A particle in a floor plan of eleven rectangles

· · A · ·
· B C D E
F G H I ·
· J K · ·

The columns are 2, 4, 2, 2 and 2 wide, and the rows, from the top, 1, 3, 1 and 2 high. Bound the lowest eigenvalue λ of the continuum −∇² in the lettered region, with ψ = 0 on its walls. Then bound the probabilities of some well-occupied rectangles.

Bounds, including those on probabilities, are rounded outwards (lower ones down, upper ones up). Gaps and the probabilities' ranges come from the printed bounds.

Enlarging the region lowers λ, so the enclosing 12×7 box gives λ ≥ π²(1/144 + 1/49) ≥ 0.2699. Rounding it into a disc of the same area 54 also lowers it (Faber–Krahn), so λ ≥ 2.4048²π/54 ≥ 0.3364. Along a wall-to-wall chord of length ℓ, the kinetic energy is at least π²/ℓ² per unit probability. Summed over the axis-parallel chords through a point, 1/ℓ² is 1/100 + 1/49 = 149/4900 in C and H; 1/100 + 1/36 = 17/450 in B and G; 1/49 + 1/36 = 85/1764 in K; 1/36 + 1/36 = 1/18 in J; 1/100 + 1/16 = 29/400 in D and I; 1/100 + 1/9 = 109/900 in E; and no less in A and F. So λ ≥ 149π²/4900 ≥ 0.3001.

The inscribed 6×6 rectangle BCGHJK gives λ ≤ π²/18 ≤ 0.5484. A better trial state mixes the normalized ground states of two rectangles, each extended by zero: u₁ on BCGHJK (6×6, level 0.5484) and u₂ on BCDGHI (8×4, level 0.7711). Where they overlap, (∫uᵢuⱼ, ∫∇uᵢ·∇uⱼ) is (0.722, 0.310) for u₁u₂. These are rounded to the safe side, and ψ = 10u₁ + 3u₂ has ∫ψ² ≥ 152.32 and ∫|∇ψ|² ≤ 80.3799, so λ ≤ 0.5278.

Hersch's method gives each shared edge its own number p, and adds p∫ψ² over that edge to the energy on one side and −p∫ψ² on the other, which changes nothing in total. Each rectangle then separates into intervals with these Robin coefficients at their ends (∞ at walls), and λ is at least the lowest rectangle's level. The table gives each interval's two coefficients and its ground state, with rounded constants and coordinates measured within the rectangle, and adds up the exact levels, each rounded down.

rectangle | x ends: ground state | y ends: ground state | level ≥
A | (∞, ∞): sin(πx/2) | (−1.59, ∞): sinh(1.41(1−y)) | 2.467 − 1.993 = 0.474
B | (∞, −0.01): sin(0.386x) | (0.03, ∞): sin(0.542(3−y)) | 0.149 + 0.293 = 0.442
C | (0.01, 0.44): cos(0.418x − 0.024) | (0.16, 1.59): sin(0.518(3−y) + 0.32) | 0.174 + 0.268 = 0.442
D | (−0.44, 0.87): sinh(0.362(2−x) + 0.44) | (0.64, ∞): sin(0.757(3−y)) | −0.132 + 0.573 = 0.441
E | (−0.87, ∞): sinh(0.803(2−x)) | (∞, ∞): sin(πy/3) | −0.645 + 1.096 = 0.451
F | (∞, −3.07): sinh(3.07x) | (∞, ∞): sin(πy) | −9.425 + 9.869 = 0.444
G | (3.07, 0.09): sin(0.413x + 0.13) | (0.34, −0.03): cos(0.521y − 0.58) | 0.170 + 0.271 = 0.441
H | (−0.09, 0.83): sin(0.441(2−x) + 0.49) | (0.52, −0.16): cos(0.497y − 0.81) | 0.194 + 0.246 = 0.440
I | (−0.83, ∞): sinh(0.752(2−x)) | (∞, −0.64): sin(1.00y) | −0.566 + 1.005 = 0.439
J | (∞, 0.13): sin(0.461x) | (∞, −0.34): sin(0.475y) | 0.212 + 0.225 = 0.437
K | (−0.13, ∞): sin(0.693(2−x)) | (∞, −0.52): sinh(0.174y) | 0.479 − 0.031 = 0.448

Hence λ ≥ 0.437, set by J. Subdividing tightens this. Each row below uses the optimal p on its grid for the lower bound, and Rayleigh–Ritz with piecewise biquadratic functions for the upper one. Graded parts grow as 1:3:5:… from both ends.

parts per side | numbers p | functions | lower | upper | gap/upper | time
1 | 13 | 27 | 0.442 | 0.472 | 6.4% | 5 ms
2 equal | 70 | 141 | 0.450 | 0.467 | 3.6% | 10 ms
4 equal | 316 | 633 | 0.4572 | 0.4652 | 1.7% | 30 ms
8 equal | 1336 | 2673 | 0.4609 | 0.4646 | 0.80% | 0.1 s
8 graded | 1336 | 2673 | 0.4624 | 0.4642 | 0.39% | 0.1 s
16 graded | 5488 | 10977 | 0.46360 | 0.46410 | 0.11% | 0.5 s

The certificate's 0.437 closes 79% of the gap between Faber–Krahn's 0.3364 and the upper bound 0.46410.

Add a potential ±v where the ground state has probability P. As a trial state it gives λ(±v) ≤ λ ± vP, so with λ ≤ 0.46410, Hersch's lower bounds on λ(+v) and λ(−v) confine P.

place | v | λ(+v) ≥ | λ(−v) ≥ | proved range of P | best trial state
B | 0.05 | 0.47866 | 0.44696 | 29.1% to 34.3% | 31.8%
C | 0.05 | 0.47408 | 0.45169 | 19.9% to 24.9% | 22.3%
G | 0.1 | 0.48016 | 0.44497 | 16.0% to 19.2% | 17.6%
J | 0.1 | 0.47320 | 0.45198 | 9.1% to 12.2% | 10.6%